Second-order bounds on the dipole moment μ_y of 2-quinolone

2-Quinolone, C₉H₇NO, has the SMILES O=c1ccc2ccccc2[nH]1, whose order numbers its heavy atoms. It is held planar, with these (y, z) in Å: O1 (−0.87, 3.66), C2 (−0.35, 2.55), C3 (1.09, 2.28), C4 (1.58, 1.02), C5 (0.72, −0.13), C6 (1.19, −1.46), C7 (0.31, −2.53), C8 (−1.07, −2.30), C9 (−1.57, −1.00), C10 (−0.68, 0.09), N11 (−1.14, 1.39). Hydrogens lie on the outer bisectors, with C–H = 1.09 Å and N–H = 1.01 Å. Ĥ is the Coulomb Hamiltonian of 8 of its 12 valence π electrons (68 electrons in all are frozen) in 8 orbitals: π₃² π₄² π₅² π₆² of Hartree–Fock (RHF) in 6-31G, and the lowest 4 of the 5 virtual π combinations closest to the STO-3G space. Its rounded integrals define a finite-basis problem, not the continuum one. Energies are in Eh, with totals counted from E(RHF) = −474.042 Eh. The Fock levels are π₃ −0.456 (33% on N11), π₄ −0.429 (23% on C4), π₅ −0.337 (28% on C9), π₆ −0.306 (17% each on C5 and C7), π₇ 0.140 (21% on C4), π₈ 0.208 (29% on C10), π₉ 0.247 (18% on C9) and π₁₀ 0.354. Percentages are uncertified weights of orbitals on atoms and, below, of vectors in excitations i → a of the RHF determinant (only the largest are listed).

ψ is the lowest of 1764 ¹A′ states (in Cs), and A is the dipole moment μ_y, Σqy over all charges q, about the centre of nuclear charge (in D). Operators are projected on these states. Enclose ⟨A⟩ in ψ with a width quadratic in the error of the trial states φ: configuration interaction truncated by excitation rank. A sharp floor under the second level may be used. Bounds are rounded outwards. Widths are taken from the printed bounds; other table entries, intermediate steps and diagnostics use unrounded values.

As exceptions, shares of the width and ratios quoted in the text come from the printed numbers. The bound s on the sine of φ's angle to ψ is rounded up.

The one-electron matrix of A has the rounded eigenvalues −7.36, −5.31, −2.89, −2.39, 1.56, 3.28, 4.26, 5.7, and the frozen electrons add 3.00. Filling the unrounded ones from either end with 4 pairs gives A₋ = −32.9 ≤ A ≤ A₊ = 32.7. The second ¹A′ level (68% π₆ → π₇), rounded down, is β = 0.193. A verified Cholesky factorization of Ĥ − β plus a rank-one term proves that only ψ lies below it (this step needs the whole matrix, and is not timed below). Let E and a be the means in φ, r = (Ĥ − E)φ, σ = ‖r‖ and f = (A − a)φ. By Temple and Eckart, the sine of φ's angle to ψ is at most s = σ/√(σ² + (β − E)²).

For x ⊥ φ, subtracting [Ĥ, |x⟩⟨φ| − |φ⟩⟨x|] from A leaves ⟨A⟩ unchanged since ψ is an eigenstate (the hypervirial theorem). In φ, the mean becomes a′ = a − 2⟨r, x⟩ and the spread ρ = ‖f − Kx‖, where K is Ĥ − E projected off φ. Splitting ψ along and across φ then puts ⟨A⟩ between a′ ∓ 2sρ + s²(A∓ − a′ ∓ 2σ‖x‖), and solving Kx ≈ f removes the term linear in s.

CISDTQ5 has E = −0.0645 and σ = 0.01123, so s = 0.01123/√(0.01123² + 0.2575²) ≈ 0.0436. It has a = 1.153, ‖f‖ = 6.355 and ⟨r, f⟩ = −3.07×10⁻⁸. On f, K has mean 0.43771 and root mean square 0.44758, so the best multiple is x = (0.43771/0.44758²) f = 2.18 f, with ρ = 6.355×√(1 − (0.43771/0.44758)²) ≈ 1.33. With x minimizing ρ among m vectors f, Kf, …:
m | ms | ρ | ‖x‖ | a′ | 2sρ | lower | upper
0 | – | 6.36 | 0 | 1.153 | 0.554 | 0.5 | 1.8
1 | 10 | 1.33 | 13.9 | 1.153 | 0.116 | 0.97 | 1.33
2 | 20 | 0.671 | 14.7 | 1.152 | 0.0585 | 1.02 | 1.28
4 | 34 | 0.239 | 15.2 | 1.153 | 0.0208 | 1.06 | 1.24
8 | 52 | 0.0308 | 15.3 | 1.153 | 0.00269 | 1.08 | 1.22
16 | 80 | 0.000222 | 15.3 | 1.153 | 1.94×10⁻⁵ | 1.08 | 1.22

At m = 8 the bounds are 1.153 − 0.00269 − 0.00190×(34.05 + 0.34) and 1.153 + 0.00269 + 0.00190×(31.55 + 0.34). The two terms in ρ are then 3.8% of the width, against 85% at m = 0. The last x is 19% π₆ → π₈, 15% π₆ → π₇ and 14% π₅ → π₇, and its largest contributions to a′ − a are −5.6×10⁻⁵ (π₃ π₄ π₅² π₆² → π₇ π₈² π₉² π₁₀), −5.4×10⁻⁵ (π₃² π₅² π₆² → π₇² π₈² π₉²) and −3.9×10⁻⁵ (π₃ π₄ π₅² π₆² → π₇² π₈² π₉ π₁₀).

Diagonalization gives 1.1525, from which these errors are counted. Each row uses the first m within 15% of its best width, and the last column divides its width by 0.0303, the distance from RHF's 1.1828 to the uncertified true 1.1525 (A₋ or A₊ marks a bound no better than that):
φ | dimension | σ | s | error of a | of the last a′ | width at m = 0 | m used | lower | upper | relative width
RHF | 1 | 0.222 | 0.756 | 0.030 | 0.012 | 61 | 1 | −28 | 29 | 1900
CISD | 153 | 0.0742 | 0.281 | 0.0025 | 0.0020 | 14 | 4 | −2.0 | 4.1 | 200
CISDT | 569 | 0.0688 | 0.262 | 0.0068 | 0.00079 | 12 | 4 | −1.5 | 3.7 | 170
CISDTQ | 1195 | 0.0134 | 0.0521 | 0.00021 | 4.4×10⁻⁵ | 1.6 | 8 | 1.05 | 1.25 | 6.6
CISDTQ5 | 1611 | 0.0112 | 0.0436 | 0.00028 | 2.2×10⁻⁵ | 1.3 | 8 | 1.08 | 1.22 | 4.6
CISDTQ56 | 1747 | 0.00114 | 0.00441 | 3.3×10⁻⁶ | 3.1×10⁻⁷ | 0.12 | 16 | 1.1518 | 1.1532 | 0.046

From CISD to CISDTQ56, s falls 64-fold, the plain width 120-fold and the corrected one 4400-fold. The RHF value, 1.18282, is first excluded by CISDTQ56, and that proves that correlation in this space lowers ⟨A⟩ by 0.0296 to 0.0311 D. ⟨A⟩ is positive, as CISDTQ is the first to prove. Of the uncertified shift, −0.0303, changes of occupation (chiefly π₅ −0.061, π₆ −0.055, π₇ +0.068, π₈ +0.048 and π₉ +0.040) supply −0.0835. The other 0.0532 is off-diagonal, A_pq times the density matrix, with its largest terms from π₆–π₈ (2×2.39×0.0239 ≈ 0.11), π₅–π₇ (2×1.89×(−0.0259) ≈ −0.098) and π₆–π₇ (2×1.71×0.0185 ≈ 0.063).